Density-matrix bounds for the cyanide ion (CN⁻) as its bond stretches, (10e, 8o)

The bond length is set to r = 1, 1.18, 1.4, 1.7, 2, 2.4 and 3 Å. At each point H is the Coulomb Hamiltonian of 10 electrons in the 8 natural orbitals of a ¹A₁ CASSCF/def2-SVP solution, with 2 inner orbitals (2 a₁) kept full. This finite model is defined by its integrals in double precision, and its lower bounds say nothing about the continuum.

Orbitals at 1.18 Å (C2v labels; main atomic weights):
1 (a₁): σ; N 2s 61%, C 2s 30%
2 (a₁): nonbonding σ; C 2s 45%, C 2p 25%
3 (a₁): σ; N 2p 52%, C 2p 38%
4 (b₁), 5 (b₂): π; N 2p 59%, C 2p 41%
6 (b₁), 7 (b₂): π*; C 2p 58%, N 2p 41%
8 (a₁): σ*; C 2p 32%, N 2p 22%, C 2s 22%

E(r) is H's lowest singlet eigenvalue, in millihartree (mEh) from −92.216 hartree. The correlation energy will mean its depth below the restricted Hartree–Fock solution of H that is reached from Φ, the closed-shell determinant of these orbitals with most weight in that state. How do the lower bounds hold up along this path, and do MP2 or coupled cluster fall below them?

Energy bounds are rounded outwards (lower ones down, upper ones up), and MP2, CCSD and CCSD(T) energies towards E. The bounds' gaps, and the percentages that follow, come from the printed numbers.

⟨H⟩ is linear in the one- and two-electron density matrices (the moments), so its minimum under conditions that every state obeys is a lower bound, here certified in interval arithmetic. The minimizing moments are called the optimum. With annihilators a, occupations n = a†a and their total N, ⟨B†B⟩ ≥ 0 for any linear combination B of monomials aa (D), a†a† (Q) or a†a (G). For aaa (T1) or a†aa (T2), the three-electron terms cancel in ⟨B†B + BB†⟩ ≥ 0. The moments are spin-invariant, and obey the sum rules ⟨X(N − 10)⟩ = ⟨XS_z⟩ = 0 for X = 1 or a†a.

Full CI gives the trial state Ψ (¹A₁), which is numerically exact, so the gaps below are the lower bounds' own slack.
r | natural occupations | weight of Φ | correlation energy | E ≤
1 Å | 2.00 1.99 1.99 1.97 1.97 0.04 0.04 0.01 | 0.96 | 94.8 | −12.117
1.18 Å | 2.00 1.99 1.98 1.95 1.95 0.06 0.06 0.02 | 0.93 | 123 | −123.527
1.4 Å | 2.00 1.99 1.97 1.91 1.91 0.10 0.10 0.04 | 0.89 | 164 | −71.334
1.7 Å | 1.99 1.98 1.93 1.82 1.82 0.19 0.19 0.08 | 0.80 | 229 | 55.84
2 Å | 2.00 1.99 1.86 1.64 1.64 0.37 0.37 0.15 | 0.62 | 257 | 149.74
2.4 Å | 2.00 1.99 1.68 1.30 1.30 0.70 0.70 0.33 | 0.32 | 273 | 207.63
3 Å | 2.00 2.00 1.36 1.09 1.09 0.92 0.92 0.64 | 0.13 | 321 | 230.85

Lower bounds, with each gap as a share of the correlation energy:
r | DQ | DQG | DQG+T1 | DQG+T1+T2
1 Å | −384 (392%) | −17.66 (5.8%) | −15.82 (3.9%) | −12.454 (0.36%)
1.18 Å | −663 (439%) | −131.55 (6.5%) | −129.12 (4.5%) | −124.242 (0.58%)
1.4 Å | −875 (490%) | −83.59 (7.5%) | −80.29 (5.5%) | −72.894 (0.95%)
1.7 Å | −1133 (519%) | 36.58 (8.4%) | 40.30 (6.8%) | 52.22 (1.6%)
2 Å | −1360 (587%) | 126.9 (8.9%) | 130.58 (7.5%) | 143.13 (2.6%)
2.4 Å | −1584 (656%) | 183.6 (8.8%) | 189.12 (6.8%) | 199.17 (3.1%)
3 Å | −1831 (642%) | 213.31 (5.5%) | 216.76 (4.4%) | 222.02 (2.8%)
mean seconds | 0.2 | 0.3 | 0.5 | 3.0

Next is the DQG optimum, uncertified. An eigenvalue is the least value of a condition's mean square over B with coefficients of norm 1 (– if above −10⁻⁵).
r | DQG gap | largest difference from Ψ's occupations | T1 eigenvalue | T2 eigenvalue | gap closed by T1
1 Å | 5.543 | 0.0046 | −0.0029 | −0.0045 | 33%
1.18 Å | 8.023 | 0.0090 | −0.0037 | −0.0063 | 30%
1.4 Å | 12.256 | 0.017 | −0.0055 | −0.0091 | 27%
1.7 Å | 19.26 | 0.025 | −0.0080 | −0.018 | 19%
2 Å | 22.84 | 0.023 | −0.021 | −0.032 | 16%
2.4 Å | 24.03 | 0.037 | −0.035 | −0.070 | 23%
3 Å | 17.54 | 0.076 | −0.053 | −0.10 | 20%

At 1.18 Å, Ψ has the leading weights |22222000⟩ 0.933, |22211110⟩ 0.018, |22202200⟩ 0.013 (digits are occupations of that point's natural orbitals, in order). The DQG optimum violates T1, for example on orbitals 3 [σ], 4 [π] and 8 [σ*]. For B = a₈↑a₄↑a₃↑ (braces are anticommutators), {B†, B} = n₃↑n₄↑n₈↑ + (1−n₃↑)(1−n₄↑)(1−n₈↑) = 1 − n₃↑ − n₄↑ − n₈↑ + n₃↑n₄↑ + n₃↑n₈↑ + n₄↑n₈↑ has the mean 0.0007 in Ψ, but −0.0005 in that optimum. Alone, this inequality gives E ≥ −131.52, closing 0.4% of the gap.

That optimum also violates T2, for example on orbitals 2 [nonbonding σ], 4 [π] and 7 [π*]. Take B₁ = a†₂↓a₇↑a₄↓, B₂ = a†₄↓a₇↓a₂↑ and B₃ = a†₄↑a₇↑a₂↑, with {B₁†, B₂} = 0.
rounded mean of | Ψ | DQG
{B₁†, B₁} = (1−n₂↓)n₄↓n₇↑ + n₂↓(1−n₄↓)(1−n₇↑) = n₂↓ − n₂↓n₄↓ − n₂↓n₇↑ + n₄↓n₇↑ | 0.0220 | 0.0240
{B₂†, B₂} = n₂↑(1−n₄↓)n₇↓ + (1−n₂↑)n₄↓(1−n₇↓) | 0.0070 | 0.0045
{B₃†, B₃} = n₂↑(1−n₄↑)n₇↑ + (1−n₂↑)n₄↑(1−n₇↑) | 0.0070 | 0.0043
{B₁†, B₃} = [n₇↑ + (1−n₇↑)]a†₄↑a†₄↓a₂↓a₂↑ = a†₄↑a†₄↓a₂↓a₂↑ | 0.0062 | 0.0065
{B₂†, B₃} = −[n₂↑ + (1−n₂↑)]a†₄↑a†₇↓a₇↑a₄↓ = −a†₄↑a†₇↓a₇↑a₄↓ | −0.0027 | −0.0047
For B = B₁ − 2B₂ − 3B₃, the last column gives ⟨B†B + BB†⟩ = 0.0240 + 4×0.0045 + 9×0.0043 − 6×0.0065 − 12×0.0047 = −0.0147, against 0.0434 in Ψ. Alone, this 3×3 block gives E ≥ −131.52, closing 0.4% of the gap.

At 2.4 Å, where the DQG gap is largest in mEh, Ψ has the leading weights |22222000⟩ 0.317, |22211110⟩ 0.145, |22220020⟩ 0.123. The DQG optimum violates T2, for example on orbitals 3 [σ], 4, 5 [π] and 6 [π*]. Take B₁ = a†₄↓a₅↑a₄↑, B₂ = a†₆↓a₆↑a₅↑ and B₃ = a†₃↓a₅↑a₃↑.
rounded mean of | Ψ | DQG
{B₁†, B₁} = n₄↑(1−n₄↓)n₅↑ + (1−n₄↑)n₄↓(1−n₅↑) = n₄↓ − n₄↑n₄↓ + n₄↑n₅↑ − n₄↓n₅↑ | 0.053 | 0.059
{B₂†, B₂} = n₅↑n₆↑(1−n₆↓) + (1−n₅↑)(1−n₆↑)n₆↓ | 0.070 | 0.055
{B₃†, B₃} = n₃↑(1−n₃↓)n₅↑ + (1−n₃↑)n₃↓(1−n₅↑) | 0.037 | 0.013
{B₁†, B₂} = −[n₅↑ + (1−n₅↑)]a†₄↑a†₆↓a₆↑a₄↓ = −a†₄↑a†₆↓a₆↑a₄↓ | −0.034 | −0.041
{B₁†, B₃} = [n₅↑ + (1−n₅↑)]a†₃↓a†₄↑a₄↓a₃↑ = a†₃↓a†₄↑a₄↓a₃↑ | −0.031 | −0.037
{B₂†, B₃} = −[n₅↑ + (1−n₅↑)]a†₃↓a†₆↑a₆↓a₃↑ = −a†₃↓a†₆↑a₆↓a₃↑ | 0.010 | −0.023
For B = B₁ + B₂ + B₃, the last column gives ⟨B†B + BB†⟩ = 0.059 + 0.055 + 0.013 − 2×0.041 − 2×0.037 − 2×0.023 = −0.075, against 0.050 in Ψ. Alone, this 3×3 block gives E ≥ 184.4, closing 3.3% of the gap.

That optimum also violates T1, for example on orbitals 3 [σ], 4 [π], 6 [π*] and 8 [σ*]. Take B₁ = a₈↓a₈↑a₄↑ and B₂ = a₈↑a₆↓a₃↑.
rounded mean of | Ψ | DQG
{B₁†, B₁} = n₄↑n₈↑n₈↓ + (1−n₄↑)(1−n₈↑)(1−n₈↓) = 1 − n₄↑ − n₈↑ − n₈↓ + n₄↑n₈↑ + n₄↑n₈↓ + n₈↑n₈↓ | 0.310 | 0.331
{B₂†, B₂} = n₃↑n₆↓n₈↑ + (1−n₃↑)(1−n₆↓)(1−n₈↑) | 0.063 | 0.018
{B₁†, B₂} = −[n₈↑ + (1−n₈↑)]a†₄↑a†₈↓a₆↓a₃↑ = −a†₄↑a†₈↓a₆↓a₃↑ | −0.123 | −0.109
In the last column the cross term's size exceeds the Cauchy–Schwarz limit √(0.331×0.018) = 0.077. For B = B₁ + 3B₂, ⟨B†B + BB†⟩ = 0.331 + 9×0.018 − 6×0.109 = −0.161, against 0.139 in Ψ. Alone, this 2×2 block gives E ≥ 183.8, closing 0.8% of the gap.

At 3 Å, Ψ has the leading weights |22222000⟩ 0.134, |22211110⟩ 0.133, |22220020⟩ 0.101. The DQG optimum violates T2, for example on orbitals 3 [σ], 5 [π], 7 [π*] and 8 [σ*]. Take B₁ = a†₇↓a₈↓a₈↑ and B₂ = a†₅↑a₈↑a₃↑.
rounded mean of | Ψ | DQG
{B₁†, B₁} = (1−n₇↓)n₈↑n₈↓ + n₇↓(1−n₈↑)(1−n₈↓) = n₇↓ − n₇↓n₈↑ − n₇↓n₈↓ + n₈↑n₈↓ | 0.346 | 0.428
{B₂†, B₂} = n₃↑(1−n₅↑)n₈↑ + (1−n₃↑)n₅↑(1−n₈↑) | 0.132 | 0.047
{B₁†, B₂} = −[n₈↑ + (1−n₈↑)]a†₅↑a†₈↓a₇↓a₃↑ = −a†₅↑a†₈↓a₇↓a₃↑ | −0.197 | −0.169
In the last column the cross term's size exceeds the Cauchy–Schwarz limit √(0.428×0.047) = 0.142. For B = B₁ + 2B₂, ⟨B†B + BB†⟩ = 0.428 + 4×0.047 − 4×0.169 = −0.060, against 0.086 in Ψ. Alone, this 2×2 block, the better of two tried, gives E ≥ 213.41, closing 0.6% of the gap.

MP2, CCSD (iterated from the CISD amplitudes) and CCSD(T) are floating-point values for the same H, on the restricted Hartree–Fock solution that Φ relaxes to. A value below a lower bound is marked with the first rung that shows it. A – means that the method was not run, the reference being too poor, or did not converge. A ? means that the printed bounds do not decide. Unmarked values lie above E.
r | HOMO–LUMO gap (hartree) | MP2 | CCSD | CCSD(T)
1 Å | 0.98 | −4.5 | −11.11 | −11.61
1.18 Å | 0.81 | −118.8 | −121.4 | −122.30
1.4 Å | 0.63 | −77.1 < DQG+T1+T2 | −66.2 | −68.4
1.7 Å | 0.45 | 52.7 ? | 67.9 | 60.1
2 Å | 0.41 | 312.5 | 156.4 | 69.6 < DQG
2.4 Å | 0.40 | 419.3 | – | –
3 Å | 0.30 | 481.8 | – | –
MP2 is below this H's exact energy at 1.4 Å, by at least −72.894 − (−77.1) = 4.206 mEh (2.6% of the correlation energy). CCSD(T) is below this H's exact energy at 2 Å, by at least 143.13 − 69.6 = 73.53 mEh (29% of the correlation energy).

One point's lower bound and another's upper bound enclose E(3 Å) − E(1.18 Å), which the trial energies put at 354.377.
conditions | at least | at most | width over that
DQG | 213.31 − (−123.527) = 336.837 | 230.85 − (−131.55) = 362.4 | 7.2%
DQG+T1 | 216.76 − (−123.527) = 340.287 | 230.85 − (−129.12) = 359.97 | 5.6%
DQG+T1+T2 | 222.02 − (−123.527) = 345.547 | 230.85 − (−124.242) = 355.092 | 2.7%
DQG proves that 1.18 Å is the lowest of these points in this orbital space, whereas DQ cannot rule out 1 Å, 1.4 Å, 1.7 Å, 2 Å, 2.4 Å or 3 Å.